Raising a 2-RDM bound without knowing the answer: one Ge=C bond and two Ge–H σ bonds of germene

Germene (CH₄Ge, SMILES C=[GeH2]). Bond lengths in Å: C–Ge 1.80; Ge–H5, Ge–H6 1.50. We keep 8 electrons in 8 localized RHF/def2-SVP orbitals, and freeze the other 34. Filled in the mean field: 1 = σ(C–Ge), 2 = σ(Ge–H5), 3 = σ(Ge–H6), 4 = π(C–Ge). Empty: 5 = π*(C–Ge), 6 = σ*(Ge–H5), 7 = σ*(Ge–H6), 8 = σ*(C–Ge).

H = Σ h_pq E_pq + ½ Σ (pq|rs)(E_pq E_rs − δ_qr E_ps), where E_pq = a_p†a_q + b_p†b_q, and a and b annihilate up and down electrons. Our bounds are for this finite model, defined by these rounded integrals, with h_pq = h_qp, (pq|rs) = (qp|rs) = (rs|pq) and all others zero. Repulsion integrals under 15 were replaced by their mean field. All energies are in millihartree.
h11 = −3096, h22 = −2678, h33 = −2678, h44 = −2397, h55 = −2270, h66 = −2090, h77 = −2090, h88 = −2235, h12 = −73, h13 = −73, h15 = 42, h16 = −53, h17 = −53, h18 = −23, h23 = −80, h24 = 17, h26 = −150, h27 = −79, h28 = 114, h34 = 17, h36 = −79, h37 = −150, h38 = 114, h45 = 9, h48 = −22, h56 = −25, h57 = −25, h58 = −28, h67 = −28, h68 = 70, h78 = 70
(11|11) = 602, (11|22) = 263, (11|33) = 263, (11|44) = 411, (11|55) = 387, (11|66) = 291, (11|77) = 291, (11|88) = 490, (22|22) = 571, (22|33) = 268, (22|44) = 238, (22|55) = 267, (22|66) = 488, (22|77) = 290, (22|88) = 280, (33|33) = 571, (33|44) = 238, (33|55) = 267, (33|66) = 290, (33|77) = 488, (33|88) = 280, (44|44) = 369, (44|55) = 356, (44|66) = 255, (44|77) = 255, (44|88) = 366, (55|55) = 367, (55|66) = 277, (55|77) = 277, (55|88) = 367, (66|66) = 461, (66|77) = 302, (66|88) = 296, (77|77) = 461, (77|88) = 296, (88|88) = 444
(14|14) = 55, (15|15) = 20, (16|16) = 15, (17|17) = 15, (18|18) = 104, (25|25) = 16, (26|26) = 113, (27|27) = 18, (28|28) = 16, (35|35) = 16, (36|36) = 18, (37|37) = 113, (38|38) = 16, (45|45) = 111, (48|48) = 21, (56|56) = 15, (57|57) = 15, (58|58) = 29, (67|67) = 20, (68|68) = 20, (78|78) = 20
(11|15) = −17, (11|16) = −19, (11|17) = −19, (11|18) = 82, (11|26) = 43, (11|28) = −37, (11|37) = 43, (11|38) = −37, (11|45) = 70, (11|48) = 19, (11|58) = −16, (11|67) = −29, (11|68) = −21, (11|78) = −21, (22|16) = 36, (22|18) = −37, (22|26) = −81, (22|36) = 39, (22|37) = 41, (22|45) = −52, (22|58) = 15, (22|67) = 24, (22|68) = −21, (22|78) = 29, (33|17) = 36, (33|18) = −37, (33|26) = 41, (33|27) = 39, (33|37) = −81, (33|45) = −52, (33|58) = 15, (33|67) = 24, (33|68) = 29, (33|78) = −21, (44|18) = 45, (44|26) = 32, (44|28) = −21, (44|37) = 32, (44|38) = −21, (44|45) = 60, (44|67) = −16, (55|18) = 41, (55|26) = 34, (55|28) = −15, (55|37) = 34, (55|38) = −15, (55|45) = 45, (66|16) = 24, (66|18) = −34, (66|26) = −70, (66|36) = 27, (66|37) = 38, (66|45) = −45, (66|67) = 16, (66|78) = 15, (77|17) = 24, (77|18) = −34, (77|26) = 38, (77|27) = 27, (77|37) = −70, (77|45) = −45, (77|67) = 16, (77|68) = 15, (88|18) = 67, (88|26) = 38, (88|28) = −24, (88|37) = 38, (88|38) = −24, (88|45) = 51, (88|67) = −16
(14|18) = 16, (14|45) = 25, (14|58) = 29, (15|48) = 16, (18|45) = 77, (18|58) = −15

We want a good lower bound on the energy E of the lowest singlet, and will compare with a trial state only at the end. The variational 2-RDM (two-electron reduced density matrix) lower bound, or bootstrap, is a semidefinite program. Its unknowns are the one- and two-body moments (expectation values), and it minimizes ⟨H⟩ under conditions that the true state meets. The moments that it finds, the minimizer, need not be those of any state. They can be taken real, and averaged over spin rotations. We start with the sum rules ⟨N⟩ = 8, ⟨E_pq N⟩ = 8⟨E_pq⟩ and ⟨S²⟩ = 0, and with ⟨O†O⟩ ≥ 0 for every O that removes two electrons (the P condition), adds two (Q) or moves one (G). At each step we try further conditions, going on to larger ones, up to a limit, if none gains much. We shortlist them by their results, and from that list keep the cheapest that gains at least two thirds as much as the best.

For orbital 1, say, α1 = a1†a1, β1 = b1†b1, α1′ = 1 − α1, n1 = E11, m1 = 2 − n1, S1 is its spin, and s1 and d1 project on single and double occupation. Numbers are computed in floating point unless they are called proved. Proved bounds are rounded outwards. Unproved energies and gains can be off by 1 in their last digit, as we round them so that they add up. Working uses the printed numbers, an expectation value given without working uses the unrounded moments, and a 0 may be a small number rounded.

Step 1. P, Q and G give −13046.311. We show a few of the moments, rounded, in units of 10⁻⁴.
moment | meaning | minimizer
n5 | electrons in π*(C–Ge) | 1326
m4 | holes in π(C–Ge) | 1310
m1 | holes in σ(C–Ge) | 241
m4n5 | holes in π(C–Ge) times electrons in π*(C–Ge) | 2508
m2n6 | holes in σ(Ge–H5) times electrons in σ*(Ge–H5) | 417
m3n7 | holes in σ(Ge–H6) times electrons in σ*(Ge–H6) | 417
S5·S8 | spin correlation of π*(C–Ge) and σ*(C–Ge) | −61
S1·S4 | spin correlation of σ(C–Ge) and π(C–Ge) | −53
S1·S8 | spin correlation of σ(C–Ge) and σ*(C–Ge) | −52
E54² | a pair from π(C–Ge) to π*(C–Ge) | −4666
E62² | a pair from σ(Ge–H5) to σ*(Ge–H5) | −1957
E73² | a pair from σ(Ge–H6) to σ*(Ge–H6) | −1957

Erdahl's T1 condition is ⟨O†O + OO†⟩ ≥ 0 for any sum O of products of three annihilators. The three-body terms cancel. T2 is like T1, but for products of a creator followed by two annihilators. The negative eigenvalues of the whole T1 matrix, over spin orbitals, add up to −3580 in those units, with most weight on products of the orbitals 246 (4%), 347 (4%), 146 (4%) and 147 (4%). Those of T2 add up to −16454, led by 5†46 (2%), 5†47 (2%), 5†45 (2%) and 8†46 (1%).

To find the numbered tests, we scan thousands of simple inequalities at the minimizer, and pick a few that it breaks, favouring short ones with a large estimated gain.

(1) The spin of σ*(C–Ge) can't pair fully with σ(C–Ge) and π*(C–Ge) at once. They have spin j ≤ 1, and its product with a spin ½ is at least −(j + 1)/2. So S8·(S1 + S5) ≥ −s8.
⟨s8 + S1·S8 + S5·S8⟩ = 93 + (−52) + (−61) = −20, which is impossible.

(2) The spin of π(C–Ge) can couple to σ*(C–Ge) only while that holds one electron, and S4·S8 is −¾ in a singlet and ¼ in a triplet. So S4·S8 ≤ ¼ s8.
⟨¼ s8 − S4·S8⟩ = ¼(93) − 36 = −12.75, which is impossible.

(3) This tests the amplitude for moving an electron from σ*(Ge–H5) to σ*(Ge–H6) with the T1 operators u = b3a5a7, v = a2b5a6 and w = b3a5a6, writing (u,v) for ⟨u†v + vu†⟩.
(u,u) = ⟨β3α5α7 + β3′α5′α7′⟩ = ⟨β3′ − β3′α5 − β3′α7 + α5α7⟩ = 113 − 61 − 104 + 57 = 5
(v,v) = ⟨α2β5α6 + α2′β5′α6′⟩ = ⟨α2′ − α2′β5 − α2′α6 + β5α6⟩ = 113 − 61 − 104 + 59 = 7
(w,w) = ⟨β3α5α6 + β3′α5′α6′⟩ = ⟨β3′ − β3′α5 − β3′α6 + α5α6⟩ = 113 − 61 − 40 + 57 = 69
(u,v) = 0
(u,w) = ⟨−a7†a6β3′ + a7†a6α5⟩ = −6 + (−39) = −45
(v,w) = ⟨−a5†b3†b5a2⟩ = 13
For O = 2u − v + w, (O,O) = 4(5) + 7 + 69 − 4(0) + 4(−45) − 2(13) = −110, which is impossible.

T2′ extends T2 by letting each of its two squares add its own single annihilators, on any of the same orbitals, to O. Three sets in braces give the orbitals for each of O's three factors. We can ask that a few orbitals have a positive reduced density matrix, with only the electron numbers and spins that the other orbitals can complete. Its higher moments are new unknowns, shared with any other condition on those orbitals.
A condition's cost is its number of Lagrange multipliers: one for an equation or inequality, and r(r + 1)/2 for each spin block with r rows, which makes 6304 for P, Q and G. Its least eigenvalue is that of its matrix at the current minimizer, in the moments' units, with a row for each distinct product of operators. Its gain is the rise in the bound when we add it and solve again. A density matrix has a row for each allowed state. Higher moments are chosen to make the least eigenvalue as large as possible, even where kept conditions share them.
To search for good orbitals for a type of condition, we estimate the gains of many choices, solve with up to three of the most promising, and list the best. Other candidates may just take the orbitals of a numbered test. In all we solve with 14 conditions, and list 10.
condition | cost | least eigenvalue | gain
(1) alone | 1 | – | 0.104
(3) with any coefficients | 6 | −20 | 0.065
density matrix of {4,8} | 15 | −7.6 | 0.136
(2) for every choice of orbitals | 56 | – | 0.140
density matrix of {1,5,8} | 105 | −2.4 | 0.355
density matrix of {4,6,7} | 105 | −4.3 | 0.302
T2′ on {6}†{4,5}{6,7} | 146 | −21 | 0.225
density matrices of {1,4,8}, {4,6,7} and {5,6,7} | 315 | −4.3 | 0.579
T2 on {3,6,7,8}†{4}{6,7,8} | 378 | −57 | 0.435
T1 on {1,8}{4,5}{1,4,5,6,7,8} | 606 | −44 | 0.981
We keep T1 on {1,8}{4,5}{1,4,5,6,7,8}, and the bound rises to −13045.330.

Step 2. From here on we mostly pick moments that have changed a lot, or that a test below depends on.
moment | meaning | last minimizer | minimizer
n5n7 | electrons in π*(C–Ge) times electrons in σ*(Ge–H6) | 231 | 189
n6n8 | electrons in σ*(Ge–H5) times electrons in σ*(C–Ge) | 178 | 123
n7n8 | electrons in σ*(Ge–H6) times electrons in σ*(C–Ge) | 178 | 123
E52m3 | an electron from σ(Ge–H5) to π*(C–Ge), times holes in σ(Ge–H6) | 7 | 22
E81E45 | electrons from σ(C–Ge) to σ*(C–Ge) and from π*(C–Ge) to π(C–Ge) | 584 | 549

The negative eigenvalues of T1 add up to −2618, led by 246 (4%), 347 (4%), 256 (4%) and 357 (4%). Those of T2 add up to −12138, led by 5†46 (1%), 5†47 (1%), 2†37 (1%) and 3†26 (1%).

(4) This tests the amplitude for moving an electron from σ*(Ge–H5) to σ*(Ge–H6) with the T1 operators u = b3a5a7, v = a2b3a7 and w = b3a5a6.
(u,u) = ⟨β3α5α7 + β3′α5′α7′⟩ = ⟨β3′ − β3′α5 − β3′α7 + α5α7⟩ = 112 − 52 − 103 + 46 = 3
(v,v) = ⟨α2β3α7 + α2′β3′α7′⟩ = ⟨α7 + α2′β3′ − α2′α7 − β3′α7⟩ = 107 + 43 − 42 − 103 = 5
(w,w) = ⟨β3α5α6 + β3′α5′α6′⟩ = ⟨β3′ − β3′α5 − β3′α6 + α5α6⟩ = 112 − 52 − 42 + 46 = 64
(u,v) = ⟨a5†a2β3′ − a5†a2α7⟩ = 6 − (−1) = 7
(u,w) = ⟨−a7†a6β3′ + a7†a6α5⟩ = −7 + (−24) = −31
(v,w) = ⟨−a5†a6†a7a2⟩ = 2
For O = 2u − v + w, (O,O) = 4(3) + 5 + 64 − 4(7) + 4(−31) − 2(2) = −75, which is impossible.

Braces limit O to some orbitals. Doublet or quartet limits O to that spin.
We solve with 12 conditions, and list 8.
condition | cost | least eigenvalue | gain
(4) alone | 1 | – | 0.013
(4) with any coefficients | 6 | −12 | 0.015
density matrix of {2,3,6} | 105 | −3.1 | 0.341
density matrices of {1,4,8}, {4,6,7} and {5,6,7} | 315 | −2.9 | 0.228
density matrices of {2,3,6}, {2,3,7}, {4,6,7} and {5,6,7} | 420 | −3.7 | 0.579
T2 on {2,3,6} | 423 | −26 | 0.187
doublet T1 on {2,3}{6,7,8}{3,5,6,7} | 703 | −27 | 0.499
T1 on {2,3}{3,6,7}{2,5,6,7,8} | 925 | −26 | 0.614
We keep the density matrices of {2,3,6}, {2,3,7}, {4,6,7} and {5,6,7}, and the bound rises to −13044.751.

Step 3.
moment | meaning | last minimizer | minimizer
d8 | σ*(C–Ge) doubly occupied | 67 | 66
m1n8 | holes in σ(C–Ge) times electrons in σ*(C–Ge) | 348 | 350
m2m3 | holes in σ(Ge–H5) times holes in σ(Ge–H6) | 172 | 42
m2n7 | holes in σ(Ge–H5) times electrons in σ*(Ge–H6) | 168 | 53
E32 | an electron from σ(Ge–H5) to σ(Ge–H6) | 22 | 32

The negative eigenvalues of T1 add up to −1979, led by 236 (4%), 237 (4%), 158 (4%) and 126 (3%). Those of T2 add up to −9950, led by 4†45 (1%), 5†45 (1%), 4†18 (1%) and 5†18 (1%).

(5) This tests the amplitude for moving two electrons from π(C–Ge) and π*(C–Ge) to σ(C–Ge) and σ*(C–Ge) with the T1 operators u = a1a8b8, v = a4b5a8, w = a1a6b6 and x = a1a7b7.
(u,u) = ⟨α1α8β8 + α1′α8′β8′⟩ = ⟨α1′ − α1′α8 − α1′β8 + α8β8⟩ = 116 − 105 − 70 + 66 = 7
(v,v) = ⟨α4β5α8 + α4′β5′α8′⟩ = ⟨α4′ − α4′β5 − α4′α8 + β5α8⟩ = 644 − 593 − 34 + 60 = 77
(w,w) = ⟨α1α6β6 + α1′α6′β6′⟩ = ⟨α1′ − α1′α6 − α1′β6 + α6β6⟩ = 116 − 36 − 37 + 100 = 143
(x,x) = ⟨α1α7β7 + α1′α7′β7′⟩ = ⟨α1′ − α1′α7 − α1′β7 + α7β7⟩ = 116 − 36 − 37 + 100 = 143
(u,v) = ⟨−a1†b8†b5a4⟩ = 24
(u,w) = ⟨a8†b8†b6a6⟩ = 32
(u,x) = ⟨a8†b8†b7a7⟩ = 32
(v,w) = 0
(v,x) = 0
(w,x) = ⟨a7†b7†b6a6⟩ = 32
For O = 6u − 2v − w − x, (O,O) = 36(7) + 4(77) + 143 + 143 − 24(24) − 12(32) − 12(32) + 4(0) + 4(0) + 2(32) = −434, which is impossible.

We solve with 12 conditions, and list 8.
condition | cost | least eigenvalue | gain
(5) alone | 1 | – | 0.088
(5) with any coefficients | 10 | −10 | 0.092
T2′ on {1,4,5,8}†{8}{1,5} | 336 | −8.8 | 0.127
T1 on {2,3}{6,7}{1,6,7,8} | 355 | −16 | 0.221
density matrices of {1,2,6}, {1,2,8}, {1,3,7} and {1,5,8} | 420 | −2.9 | 0.740
T1 on {2,3}{3,6,7}{2,5,6,7,8} | 925 | −16 | 0.283
doublet T1 on {1,2,7}{1,2,3,7}{3,6,7,8} | 1176 | −20 | 0.505
T2 on {1,4,5,8}†{1,4}{1,5,8} | 1200 | −16 | 0.367
We keep the density matrices of {1,2,6}, {1,2,8}, {1,3,7} and {1,5,8}, and the bound rises to −13044.011.

Step 4.
moment | meaning | last minimizer | minimizer
n7 | electrons in σ*(Ge–H6) | 206 | 204
m1m2 | holes in σ(C–Ge) times holes in σ(Ge–H5) | 140 | 38
m1n6 | holes in σ(C–Ge) times electrons in σ*(Ge–H5) | 146 | 45
m4n7 | holes in π(C–Ge) times electrons in σ*(Ge–H6) | 190 | 314
E54 | an electron from π(C–Ge) to π*(C–Ge) | −159 | −154

The negative eigenvalues of T1 add up to −1691, led by 447 (6%), 446 (5%), 347 (4%) and 255 (4%). Those of T2 add up to −8226, led by 5†46 (4%), 5†47 (4%), 4†25 (4%) and 4†35 (4%).

(6) This tests the amplitude for moving a pair from π(C–Ge) to π*(C–Ge) with the T1 operators u = a4b4a7 and v = a5b5a7.
(u,u) = ⟨α4β4α7 + α4′β4′α7′⟩ = ⟨α7 + α4′β4′ − α4′α7 − β4′α7⟩ = 102 + 582 − 79 − 78 = 527
(v,v) = ⟨α5β5α7 + α5′β5′α7′⟩ = ⟨1 − α5 − β5 − α7 + α5β5 + α5α7 + β5α7⟩ = 10000 − 648 − 648 − 102 + 588 + 65 + 67 = 9322
(u,v) = ⟨a5†b5†b4a4⟩ = −2302
For O = 4u + v, (O,O) = 16(527) + 9322 + 8(−2302) = −662, which is impossible.

We solve with 21 conditions, and list 12.
condition | cost | least eigenvalue | gain
(6) alone | 1 | – | 0.026
T1 on {4,5,7} | 37 | −40 | 0.030
density matrix of {4,5,7} | 105 | −3.3 | 0.079
T2 on {2,3,5}†{1,4,5}{1,4,5} | 423 | −61 | 0.065
T2 on {3,6,7} | 423 | −5.7 | 0.033
T1 on {1,6,7}{4,5,8}{4,5,7,8} | 1023 | −58 | 0.162
T2′ on {2,3,4}†{4,5}{2,3,4,5} | 1110 | −89 | 0.116
doublet T1 on {1,2,7}{1,2,3,7}{3,6,7,8} | 1176 | −12 | 0.215
T2 on {1,4,5,8} | 2380 | −19 | 0.240
T1 on {1,4,5,6,7,8} | 2695 | −62 | 0.442
T2′ on {2,3,6,7}†{2,4,5,6}{2,4,5,6} | 3226 | −64 | 0.168
T1 on {5,6,7,8}{2,3,4,5,8}{2,3,4,5,8} | 3838 | −55 | 0.491
We keep T1 on {1,4,5,6,7,8}, and the bound rises to −13043.569.

Step 5.
moment | meaning | last minimizer | minimizer
m2m4 | holes in σ(Ge–H5) times holes in π(C–Ge) | 309 | 172
m4n6 | holes in π(C–Ge) times electrons in σ*(Ge–H5) | 310 | 172
m4n7 | holes in π(C–Ge) times electrons in σ*(Ge–H6) | 314 | 172
E41² | a pair from σ(C–Ge) to π(C–Ge) | 57 | 36
E51E84 | electrons from σ(C–Ge) to π*(C–Ge) and from π(C–Ge) to σ*(C–Ge) | 43 | 2

The negative eigenvalues of T1 add up to −987, led by 158 (6%), 246 (5%), 237 (5%) and 236 (5%). Those of T2 add up to −4564, led by 4†45 (3%), 5†45 (2%), 4†18 (2%) and 5†26 (2%).

We solve with 7 conditions, and list 4.
condition | cost | least eigenvalue | gain
density matrix of {3,6,7,8} | 945 | −0.31 | 0.260
T2 on {3,6,7,8} | 2380 | −8.6 | 0.093
T1 on {5,6,7,8}{2,3,4,5,8}{2,3,4,5,8} | 3838 | −13 | 0.313
T2′ on {1,2,3,4,6,7,8}†{4,8}{1,5,8} | 5001 | −14 | 0.216
We keep the density matrix of {3,6,7,8}, and the bound rises to −13043.309.

Step 6.
moment | meaning | last minimizer | minimizer
m3n8 | holes in σ(Ge–H6) times electrons in σ*(C–Ge) | 88 | 56
n5n7 | electrons in π*(C–Ge) times electrons in σ*(Ge–H6) | 135 | 171
n7n8 | electrons in σ*(Ge–H6) times electrons in σ*(C–Ge) | 78 | 36
E31 | an electron from σ(C–Ge) to σ(Ge–H6) | 42 | 46
E54 | an electron from π(C–Ge) to π*(C–Ge) | −157 | −159

The negative eigenvalues of T2 add up to −4346, led by 5†45 (3%), 4†45 (3%), 5†26 (2%) and 5†37 (2%).

We solve with 6 conditions, and list 3.
condition | cost | least eigenvalue | gain
T2 on {4,5,7} | 423 | −4.6 | 0.004
density matrix of {1,4,5,8} | 945 | −0.21 | 0.303
T2 on {1,2,3,8}†{1,5,8}{4,5,8} | 1896 | −9.5 | 0.079
We keep the density matrix of {1,4,5,8}, and the bound rises to −13043.006.

We stop here, as the conditions' gains have become small next to their total so far.

How much is still missing? The bound has risen by 3.305, while the sum of T2's negative eigenvalues, in units of 10⁻³, has gone from −1645 to −433. But that sum can't see what T2 itself misses, so a small one doesn't mean a small gap. To know, we need an upper bound.
A configuration lists the number of electrons in each orbital. The upper bound comes from a trial state, here the lowest singlet eigenvector, at −13040.409. Its main configurations, with their weights rounded down, are 22220000 91.3%, 22202000 5.3%, 12211001 0.95%, 20220200 0.75%, 22020020 0.75%, 02220002 0.36%. So the gap was 5.902 and is now 2.597, with 56% of it closed.

These six additions cost 6031. Leaving out each addition in turn would lose 0.000, 0.315, 0.378, 0.210, 0.267 and 0.303. So T1 on {1,8}{4,5}{1,4,5,6,7,8} could now be dropped. For comparison, P, Q and G would leave 1.625 with all of T1 at a cost of 15792, or 0.111 with all of T2′ at a cost of 164856.

For the conditions that we kept, the Lagrange multipliers write H as a constant plus terms with nonnegative expectation values (a sum-of-squares certificate, too long to print). Rounding them and the trial state, checking in exact arithmetic and rounding the result outwards proves −13043.007 ≤ E ≤ −13040.408.
Evaluating the certificate in the trial state shows where the remaining gap is, rounded so as to add up: 0.183 in P, 0.296 in Q, 1.038 in G, 0.120 in the density matrices of {2,3,6}, {2,3,7}, {4,6,7} and {5,6,7}, 0.302 in the density matrices of {1,2,6}, {1,2,8}, {1,3,7} and {1,5,8}, 0.424 in T1 on {1,4,5,6,7,8}, 0.090 in the density matrix of {3,6,7,8} and 0.144 in the density matrix of {1,4,5,8}. The other condition has under 0.001.